A wire network of seven cells at flux 1/8 per square

· 1 1 ·
2 1 1 ·
3 4 1 1
5 6 7 ·

Equal digits mark the unit squares of one cell, and thin wires follow the cells' outlines. With f = 1/8 flux quanta per square, bound the lowest eigenvalue λ of (−i d/ds − a)², where a is the vector potential along a wire and junctions are Kirchhoff. In a superconductor, λ sets the Little–Parks shift of Tc.

Bounds are rounded outwards (lower ones down, upper ones up). Percentages come from the printed bounds.

From the picture's lower left corner, the junctions are at A(1, 3), B(0, 2), C(1, 2), D(0, 1), E(1, 1), F(2, 1), G(3, 1), H(1, 0), I(2, 0). A ring of length P whose flux is δ from an integer costs at least (2πδ/P)². Share out each wire's kinetic energy among rings:

cells enclosed | wires | P | flux | level | share | share×level ≥
1 | AC AG CF FG | 12 | 3/4 | π²/576 | 3/10 | 0.0051
2 | AB AC BC | 4 | 1/8 | π²/256 | 1/5 | 0.0077
4 | CE CF EF | 4 | 1/8 | π²/256 | 3/10 | 0.0115
5 | DE DH EH | 4 | 1/8 | π²/256 | 1/10 | 0.0038
7 | FG FI GI | 4 | 1/8 | π²/256 | 1/5 | 0.0077
1, 4 | AC AG CE EF FG | 12 | 7/8 | π²/2304 | 1/10 | 0.0004
2, 3 | AB AC BD CE DE | 6 | 1/4 | π²/144 | 1/10 | 0.0068
6, 7 | EF EH FG GI HI | 6 | 1/4 | π²/144 | 1/10 | 0.0068
3, 4, 6 | BC BD CF DE EH FI HI | 8 | 3/8 | 9π²/1024 | 1/10 | 0.0086
2, 3, 4, 5 | AB AC BD CF DH EF EH | 10 | 1/2 | π²/100 | 1/10 | 0.0098
3, 4, 5, 6 | BC BD CF DH FI HI | 8 | 1/2 | π²/64 | 1/10 | 0.0154
4, 5, 6, 7 | CE CF DE DH FG GI HI | 10 | 1/2 | π²/100 | 1/10 | 0.0098
1, 2, 3, 4, 5, 6, 7 | AB AG BD DH GI HI | 16 | 3/2 | π²/256 | 3/5 | 0.0231

No wire's shares may exceed 1 in all, and each wire collects share×level from every ring through it. The phase θ is for later.

wire | cells beside it | ℓ | θ = 2πf∫x dy | share used | cost per probability
AB | 2 | 2 | 0 | 1 | 0.0077 + 0.0068 + 0.0098 + 0.0231 = 0.0474
AC | 1, 2 | 1 | −π/4 | 4/5 | 0.0051 + 0.0077 + 0.0004 + 0.0068 + 0.0098 = 0.0298
AG | 1 | 8 | −9π/4 | 1 | 0.0051 + 0.0004 + 0.0231 = 0.0286
BC | 2, 3 | 1 | 0 | 2/5 | 0.0077 + 0.0086 + 0.0154 = 0.0317
BD | 3 | 1 | 0 | 1 | 0.0068 + 0.0086 + 0.0098 + 0.0154 + 0.0231 = 0.0637
CE | 3, 4 | 1 | −π/4 | 3/5 | 0.0115 + 0.0004 + 0.0068 + 0.0098 = 0.0285
CF | 1, 4 | 2 | −π/2 | 1 | 0.0051 + 0.0115 + 0.0086 + 0.0098 + 0.0154 + 0.0098 = 0.0602
DE | 3, 5 | 1 | 0 | 2/5 | 0.0038 + 0.0068 + 0.0086 + 0.0098 = 0.0290
DH | 5 | 2 | 0 | 1 | 0.0038 + 0.0098 + 0.0154 + 0.0098 + 0.0231 = 0.0619
EF | 4, 6 | 1 | 0 | 3/5 | 0.0115 + 0.0004 + 0.0068 + 0.0098 = 0.0285
EH | 5, 6 | 1 | −π/4 | 2/5 | 0.0038 + 0.0068 + 0.0086 + 0.0098 = 0.0290
FG | 1, 7 | 1 | 0 | 4/5 | 0.0051 + 0.0077 + 0.0004 + 0.0068 + 0.0098 = 0.0298
FI | 6, 7 | 1 | −π/2 | 2/5 | 0.0077 + 0.0086 + 0.0154 = 0.0317
GI | 7 | 2 | −3π/4 | 1 | 0.0077 + 0.0068 + 0.0098 + 0.0231 = 0.0474
HI | 6 | 1 | 0 | 1 | 0.0068 + 0.0086 + 0.0154 + 0.0098 + 0.0231 = 0.0637

The cheapest wire bounds the whole, so λ ≥ 0.0285, set by CE and EF. From above, London's trial state has constant modulus. If its phase winds (1, 0, 0, 0, 0, 0, 0) times around the cells, its loop currents 2πj obey Kirchhoff's equations, with lengths as resistances and winding − flux as the source:

12j₁ − j₂ − 2j₄ − j₇ = 1 − 3/4
−j₁ + 4j₂ − j₃ = −1/8
−j₂ + 4j₃ − j₄ − j₅ = −1/8
−2j₁ − j₃ + 4j₄ − j₆ = −1/8
−j₃ + 4j₅ − j₆ = −1/8
−j₄ − j₅ + 4j₆ − j₇ = −1/8
−j₁ − j₆ + 4j₇ = −1/8

Thus j ≈ (0.00056, −0.05096, −0.07939, −0.07066, −0.07095, −0.07939, −0.05096), and Σj×(right side) ≈ 0.05043. Times 4π², over the total length 26, this gives λ ≤ 0.07658. The windings (0, 0, 0, 0, 0, 0, 0) give the next-lowest value, 0.2254.

Solving on each wire gives an exact count. The levels below k² number Σ⌊kℓ/π⌋ plus the negative pivots of the Hermitian matrix with diagonal Σ cot kℓ and off-diagonals −Σexp(iθ)/sin kℓ.

Here every kℓ is below π, so only the pivots count.

k | pivots, A to I | count
0.2398 | 5.65, 9.27, 7.82, 7.40, 10.6, 11.0, 3.27, 5.78, 0.0044 | 0
0.2399 | 5.65, 9.27, 7.82, 7.40, 10.6, 11.0, 3.27, 5.77, −0.0060 | 1

The count gives 0.057504 ≤ λ ≤ 0.057553. The rings reach 50% of that upper bound, and London's exceeds it by 33%.

The three methods at this and other fields:

flux f | rings' bound, best shares | λ | London's bound | windings
1/20 | 0.0206 | 0.0333 to 0.0334 | 0.0361 | (0, 0, 0, 0, 0, 0, 0)
1/10 | 0.0287 | 0.0498 to 0.0499 | 0.0553 | (1, 0, 0, 0, 0, 0, 0)
1/8 | 0.0303 | 0.057504 to 0.057553 | 0.0766 | (1, 0, 0, 0, 0, 0, 0)
1/5 | 0.0400 | 0.0905 to 0.0906 | 0.222 | (2, 0, 0, 0, 0, 0, 0)
3/10 | 0.0322 | 0.0932 to 0.0933 | 0.342 | (2, 0, 0, 0, 0, 1, 0)
2/5 | 0.0419 | 0.100 to 0.101 | 0.363 | (3, 0, 1, 0, 0, 1, 0)
1/2 | 0.0655 | 0.100 to 0.101 | 0.425 | (3, 0, 1, 0, 0, 1, 0)